The 5gγ level of LiH³⁺ at R = 2 bohr

An electron in ℝ³ has H = −½Δ − 3/r_A − 1/r_B in atomic units, with A and B fixed 2 apart. In ξ = (r_A+r_B)/2 and η = (r_B−r_A)/2, 5gγ has axial angular momentum m = 4, no node in ξ and no node in η. We enclose the 5gγ eigenvalue E.

Bounds are rounded outwards (lower ones down, upper ones up). Gaps and percentages come from the printed numbers, unless stated otherwise.

At R = 0 the level is the 5g state of charge 4, at −8/25. At large R, 5gγ becomes A's n = 5 parabolic state with n₁ = 0, n₂ = 0, at −9/50. The united-atom series −8/25 + (32/20625)R² estimates −0.31379, without proof.

With E = −(1/2)p², 2r_Ar_B(H−E) splits into
X = −∂(ξ²−1)∂ + 16/(ξ²−1) + p²(ξ²−1) − 8ξ on ξ > 1 and Y = −∂(1−η²)∂ + 16/(1−η²) + p²(1−η²) − 4η on |η| < 1.
Let α be X's lowest eigenvalue, and β Y's lowest. Both grow with p, and they cancel at the p of 5gγ. So any p and λ with α ≥ λ ≥ −β prove E ≥ −(1/2)p², and the reverse inequalities prove the reverse.

For a lower bound take p = 0.795 and λ = −20.4, and put ν = 8/2p = 800/159 and x = 1.59(ξ−1). Expand in Laguerre functions, f = x² e^(−x/2) Σ cₖLₖ⁽⁴⁾(x), whose squared norms go as the binomials C(k+4,4). X is the diagonal 3.18(k+5/2) − ν(ν−1) − 8, plus D†D with D = x d/dx + x/2 − 641/159, minus 12.72/(x+3.18). D†D is a sum of squares that link neighbouring k. The last term is −4 plus more squares, since f²x/(x+3.18) is the minimum of (f−d)² + xd²/3.18 over a second series d with coefficients dₖ. Dropping the squares that reach k ≥ 3 can only lower X + 20.4. It leaves a diagonal tail ≥ 5.60 and this form, exact in the proof and rounded here:
−3.934c₀² − 3.770c₁² + 36.39c₂² + (2.031c₀ + 5c₁)² + 5(1.031c₁ + 6c₂)² + 4(c₀ − d₀)² + 20(c₁ − d₁)² + 60(c₂ − d₂)² + 6.289(d₀ − d₁)² + 37.74(d₁ − d₂)².
Gaussian elimination, here and below on the exact form, gives the pivots 10.3 (d₀), 2.64 (c₀), 57.9 (d₁), 5.50 (c₁), 64.5 (d₂), 95.4 (c₂). Each negative one counts an eigenvalue under λ, and with no negative pivot, α ≥ −20.4.

On series Σ (2l+1)uₗPₗ⁽⁴⁾(η) of associated Legendre functions, Y − 20.4 has the form Σ C(l+4,8)[(2l+1)(l²+l−24.4)uₗ² + 4(l+5)(uₗ−uₗ₊₁)² + 0.632025(l+5)(l+6)(uₗ−uₗ₊₂)²/(2l+3)]. Dropping the squares that reach l ≥ 8 leaves a tail ≥ 47.6 and this symmetric 4×4 band matrix:
l | diagonal | to l+1 | to l+2 | pivot
4 | 1.571 | −36 | −5.171 | 1.57
5 | 998.5 | −360 | −48.13 | 174
6 | 12641 | −1980 | – | 11306
7 | 80238 | – | – | 79830
With no negative pivot, β ≥ 20.4 and E ≥ −(1/2)(0.795)² ≥ −0.3161.

For an upper bound keep every square, but set the coefficients with k ≥ 3 or l ≥ 8 to zero, which can only raise α and β. At p = 0.79, λ = −20.5 and ν = 400/79, X + 20.5 gives
−4.174c₀² − 5.068c₁² + 32.20c₂² + (2.063c₀ + 5c₁)² + 5(1.063c₁ + 6c₂)² + 15(0.06329c₂)² + 4(c₀ − d₀)² + 20(c₁ − d₁)² + 60(c₂ − d₂)² + 6.329(d₀ − d₁)² + 37.97(d₁ − d₂)² + 132.9d₂²,
which is about −26 at (d₀, c₀, d₁, c₁, d₂, c₂) = (7, 21, −1, −6, 0, 1), so α < −20.5. Y − 20.5 gives Σ C(l+4,8)[(2l+1)(l²+l−24.5)uₗ² + 4(l+5)(uₗ−uₗ₊₁)² + 0.6241(l+5)(l+6)(uₗ−uₗ₊₂)²/(2l+3)], which is about −8.8 at (u₄, u₅, u₆, u₇) = (16, 1, 0, 0). So β < 20.5 and E < −0.3120.

Keeping N Laguerre and L Legendre terms, and tuning p, gives these bounds on E. The spreads are the distances between the two bounds on α, and on β, at the true p.
N | L | α spread | β spread | lower | upper | gap/(−E) | time
0 | 0 | – | – | −0.452 | none | – | 6 ms
2 | 2 | 0.5 | 0.6 | −0.327 | −0.311 | 5.1% | 10 ms
3 | 4 | 3×10⁻⁵ | 6×10⁻⁵ | −0.3142920 | −0.3142907 | 0.00041% | 7 ms
4 | 6 | 6×10⁻⁷ | 1×10⁻⁹ | −0.3142908975 | −0.3142908894 | 2.6×10⁻⁶% | 7 ms
The first row, with no squares, solves 10p + 4/p − 16/p² = −4. With long cuts but one whole group of squares omitted, the bound is −0.373 without 4(1−η) (19% too low), −0.353 without the differences of the dₖ (12% too low), −0.337 without D†D (7.2% too low) and −0.3220 without p²(1−η²) (2.5% too low). The estimate −0.31379 was 0.16% too high.

Uncertified, the eigenfunctions of X and Y for 5gγ have ⟨ξ⟩ = 5.939, ⟨ξ²⟩ = 38.77, ⟨η⟩ = 0.073 and ⟨η²⟩ = 0.096. So ⟨1/r_A⟩ = (5.939 + 0.073)/(38.77 − 0.096) = 0.155, ⟨1/r_B⟩ = (5.939 − 0.073)/(38.77 − 0.096) = 0.152. Their unrounded values give ⟨−½Δ⟩ = 0.304 and, by the virial theorem, dE/dR = 0.0053.

Stretching LiH³⁺ in 5gγ, cuts that reach a gap of 0.01% before rounding give:
R | p | N | L | E
1 | 0.40 | 3 | 3 | [−0.31849, −0.31848]
2 | 0.79 | 3 | 4 | [−0.31430, −0.31429]
3 | 1.2 | 3 | 4 | [−0.30826, −0.30824]
5 | 1.9 | 3 | 5 | [−0.29375, −0.29373]
8 | 3.0 | 3 | 6 | [−0.27268, −0.27266]
15 | 5.2 | 3 | 8 | [−0.23992, −0.23989]